Stark shift of 1-chloropropane at 120 kV/cm

Treat 1-chloropropane (SMILES CCCCl), with the dihedral Cl–C–C–C near 65°, as a rigid rotor with principal axes a, b and c, ignoring nuclear spin and any torsion or inversion (whose tunnelling can average away a component of a real dipole). Its calculated dipole (B3LYP/def2-SVPD) is 1.78 D along the a axis, 1.24 D along the b axis and 0.27 D along the c axis. With no angular momentum about the field, a state is a function of the field's direction n = (x, y, z) in the frame (a, b, c). In GHz, with its rounded rotational constants, a coupling of 0.5034 per D·kV/cm and L = −i n×∇ on the unit sphere,

H = 11.8 L_x² + 3.25 L_y² + 2.79 L_z² − 108x − 75y − 16z.

Bound its lowest eigenvalue E, and how well 120 kV/cm orients the dipole. All claims are about this model, not about experiment.

Bounds, including derived ones and any figure marked "at least", are rounded outwards (lower ones down, upper ones up), and the field term's minimum is rounded down. Gaps and percentages come from the printed bounds.

The field term alone gives E ≥ −132.458. To use the kinetic energy, take Barta's bound E ≥ min Hψ/ψ with ψ = exp(k·n). The linear part of this local energy is (6.04k_x − 108)x + (14.59k_y − 75)y + (15.05k_z − 16)z, and the rest is −11.8(n×k)_x² − 3.25(n×k)_y² − 2.79(n×k)_z². Cancelling the linear part, with k ≈ (17.9, 5.14, 1.06), proves E ≥ −1361, worse than before. The better choice k = (3, 1.57, 0.335) has

Hψ/ψ ≈ −89.88x − 52.094y − 10.958z − 7.242x² + 26.282xy + 6.533xz − 26.434y² + 12.412yz − 58.336z².

Add 59.53(x² + y² + z² − 1), which is zero, and complete the squares:

52.29(x + 0.2513y + 0.06247z − 0.8595)² + 29.79(y + 0.1808z − 0.4952)² + 0.01671(z − 0.3132)² − 105.461.

Done in exact fractions, this gives E ≥ −105.47.

From above, k = (3.5, 1.9, 0.4) has |⟨n⟩| = coth 2|k| − 1/(2|k|) = 0.8750783, with |k| = 4.002499, and energy (0.8750783/4.002499)(3.02·3.5² + 7.295·1.9² + 7.525·0.4² − 108·3.5 − 75·1.9 − 16·0.4). Hence E ≤ −101.08.

For a convergent ladder, keep the spherical harmonics up to J, and within the rest replace the field term by its minimum, about −132.458. That lowers H and leaves only shell J + 1 coupled; higher shells lie above 2.79(J + 2)(J + 3) − 132.458. At J = 0 the coupled levels solve E = −108²/[3(−126.4 − E)] − 75²/[3(−117.9 − E)] − 16²/[3(−117.4 − E)], and the bound is the least of all these.

J | lower | Ritz (upper) | gap/|E| | time
0 | −161 | 0 | 159% | 5 ms
1 | −149 | −72 | 76% | 5 ms
2 | −131 | −93 | 38% | 6 ms
3 | −111 | −99 | 12% | 6 ms
4 | −101.99 | −101.04 | 0.94% | 8 ms
5 | −101.351 | −101.286 | 0.064% | 10 ms
6 | −101.3156 | −101.3119 | 0.0037% | 10 ms
7 | −101.31392 | −101.31375 | 0.00017% | 10 ms
8 | −101.31386 | −101.31384 | 2.0×10⁻⁵% | 20 ms

So the exponentials miss E by 4.1% from below and 0.23% from above, and the ladder passes them at J = 4 and J = 5. Second-order perturbation theory, −(108²/6.04 + 75²/14.59 + 16²/15.05)/3 = −778, is too low by at least 670. Harmonic libration about the field, with quanta 27.28 and 40.21, gives half their sum less 132.458, or −98.7, too high by at least 2.6. Taken alone, the dipole along a gives [−84.002, −84.001], the dipole along b gives [−46.533, −46.532] and the dipole along c gives [−4.7102, −4.7101]; their sum is too low by at least 33.

E is concave in the field, and its slope against the relative field is −√(108² + 75² + 16²)⟨cos⟩, for the angle between dipole and field. At 118.8 and 121.2 kV/cm it is at least −100.15871 and −102.46985, against at most −101.31384 midway. So (−100.15871 + 101.31384)/0.01 ≤ √(108² + 75² + 16²)⟨cos⟩ ≤ (−101.31384 + 102.46985)/0.01, and for 1-chloropropane ⟨cos⟩ lies in [0.87207, 0.87275]. The last Ritz state has ⟨n⟩ = (0.764, 0.422, 0.088), uncertified, for a dipole along (0.815, 0.566, 0.121). The next eigenvalue of this H, 6.04 above E without a field, lies in [−71.39472, −71.39453] by the last row's matrices, which is 29.9191 to 29.9194 above it.

Gaps and ratios use the printed bounds unless stated. Intermediate decimals and uncertified values are each rounded from full precision. The comparisons with E use the table's best bounds, which are tighter than the worked exponentials'.